Beyond T2 with three-electron density matrices: fluoramine (H₂NF), (6e, 6o)

The model geometry is Cs, with these bond lengths in Å: N–F 1.40; each N–H 1.03. Angles: H1–N–H2 104°, H1–N–F 103°. H is the Coulomb Hamiltonian of 6 electrons in the 6 natural orbitals of a ¹A′ CASSCF/cc-pVDZ solution, with 6 inner orbitals (5 a′, 1 a″) kept full. This finite model is defined by its integrals in double precision, and its lower bounds say nothing about the continuum.

Orbitals (Cs labels; main atomic weights):
1 (a′): σ(N–H); N 2p 54%, H 1s 33%
2 (a″): σ(N–H); N 2p 60%, H 1s 39%
3 (a′): σ(N–F); F 2p 63%, N 2p 33%
4 (a′): σ*(N–F); N 2p 49%, F 2p 31%
5 (a″): σ*(N–H); H 1s 58%, N 2p 35%
6 (a′): σ*(N–H); H 1s 53%, N 2p 22%, non-valence 11%

The determinant Φ with occupations |222000⟩ lies at −154.9696 hartree. E is H's lowest singlet eigenvalue, in millihartree (mEh) from there, and −E will be called the correlation energy. How much of the gap that the two-electron conditions leave do the four three-electron conditions close, and which of them matter?

Energy bounds are rounded outwards (lower ones down, upper ones up). The gaps and percentages that follow come from the printed numbers.

⟨H⟩ is linear in the one- and two-electron density matrices (the moments), so its minimum under conditions that every state obeys is a lower bound, here certified in interval arithmetic. The minimizing moments are called the optimum. With annihilators a, occupations n = a†a and their total N, ⟨B†B⟩ ≥ 0 for any linear combination B of monomials aa (D), a†a† (Q) or a†a (G). For aaa (T1) or a†aa (T2), the three-electron terms cancel in ⟨B†B + BB†⟩ ≥ 0. The moments are spin-invariant, and obey the sum rules ⟨X(N − 6)⟩ = ⟨XS_z⟩ = 0 for X = 1 or a†a.

Full CI (95 ¹A′ functions) gives a state Ψ with the leading weights |222000⟩ 0.955, |220200⟩ 0.020, |112011⟩ 0.0080, |202020⟩ 0.0052, |022002⟩ 0.0043, |211110⟩ 0.0016. Ψ proves E ≤ −90.4692 and is numerically exact, so a lower bound's gap to that is its own slack. With two-electron moments alone:
conditions | E ≥ | gap | gap over −E | seconds
DQG | −95.36 | 4.8908 | 5.4% | 0.06
DQG+T1 | −91.655 | 1.1858 | 1.3% | 0.09
DQG+T1+T2 | −90.6115 | 0.1423 | 0.16% | 0.7

T1 and T2 each ask only that a sum of two squares be positive. With three-electron moments as further unknowns, each square can be held positive alone: ⟨B†B⟩ ≥ 0 for B of type aaa (D3) and a†a†a† (Q3), which add up to T1, and a†aa (E3) and a†a†a (F3), which add up to T2. The sum rules, now also with X = a†a†aa, tie the 20 electron triples to the 15 pairs. The unknowns grow from 204 to 1,579, and the new conditions are matrices of these sizes, by spatial symmetry.
operators | a′ | a″
D3, Q3, spin 1/2 | 36 | 34
D3, Q3, spin 3/2 | 8 | 12
E3, F3, spin 1/2 | 112 | 104
E3, F3, spin 3/2 | 44 | 46

Each line below adds some of them to DQG+T1+T2. An eigenvalue is the least value of a condition's mean square over B with coefficients of norm 1, and the last column has those below −10⁻⁵ of the conditions left out, at the optimum found. That optimum is uncertified. Its three-electron moments do not enter ⟨H⟩ and need not be unique, so one violated inequality can sometimes be mended at no cost, even where the whole condition cannot.
added | E ≥ | gap over −E | share of the DQG+T1+T2 gap closed | seconds | eigenvalues
D3 and Q3 | −90.6115 | 0.16% | 0% | 5.3 | E3 −0.00073, F3 −0.00081
E3 | −90.4787 | 0.011% | 93% | 19 | Q3 −0.00004, F3 −0.00005
F3 | −90.4810 | 0.013% | 92% | 11 | D3 −0.00008, E3 −0.00015
E3 and F3 | −90.4709 | 0.0019% | 99% | 9.8 | –
all four | −90.4708 | 0.0018% | 99% | 7.7 | –

With D3 and Q3, the optimum violates F3, for example on orbitals 1, 2 [σ(N–H)] and 5, 6 [σ*(N–H)]. Take B₁ = a†₂↑a†₅↑a₆↓ and B₂ = a†₁↑a†₂↑a₂↓.
rounded mean of | Ψ | optimum
B₁†B₁ = (1−n₂↑)(1−n₅↑)n₆↓ = n₆↓ − n₂↑n₆↓ − n₅↑n₆↓ + n₂↑n₅↑n₆↓ | 0.001062 | 0.001039
B₂†B₂ = (1−n₁↑)(1−n₂↑)n₂↓ | 0.000412 | 0.000395
B₁†B₂ = −(1−n₂↑)a†₁↑a†₆↓a₅↑a₂↓ | 0.000640 | 0.000650
In the last column the cross term's size exceeds the Cauchy–Schwarz limit √(0.001039×0.000395) = 0.000641. For B = 2B₁ − 3B₂, ⟨B†B⟩ = 4×0.001039 + 9×0.000395 − 12×0.000650 = −0.000089, against 0.000276 in Ψ. T2 lets this pass, because the optimum's ⟨BB†⟩ is about 0.010, which makes up for it. Imposing this 2×2 block alone gains next to nothing.

The optima can be compared with Ψ. In this selection, n with no arrow counts both spins, and S is an orbital's spin.
rounded mean of | Ψ | all four | DQG+T1+T2 | DQG
n₁ | 1.978 | 1.978 | 1.978 | 1.975
n₂ | 1.976 | 1.976 | 1.976 | 1.974
n₃ | 1.954 | 1.954 | 1.954 | 1.952
n₄ | 0.047 | 0.047 | 0.047 | 0.048
n₅ | 0.023 | 0.023 | 0.023 | 0.026
n₆ | 0.023 | 0.023 | 0.023 | 0.025
a†₄↑a†₄↓a₃↓a₃↑ | −0.142 | −0.142 | −0.142 | −0.146
a†₅↑a†₅↓a₂↓a₂↑ | −0.073 | −0.073 | −0.074 | −0.079
a†₆↑a†₆↓a₁↓a₁↑ | −0.067 | −0.067 | −0.067 | −0.075
S₁·S₂ | −0.005 | −0.005 | −0.005 | −0.006
S₅·S₆ | −0.005 | −0.005 | −0.005 | −0.006

So −90.4708 ≤ E ≤ −90.4692. The three-electron conditions divide the gap by about 0.1423/0.0016 = 89, for 11 times the run time.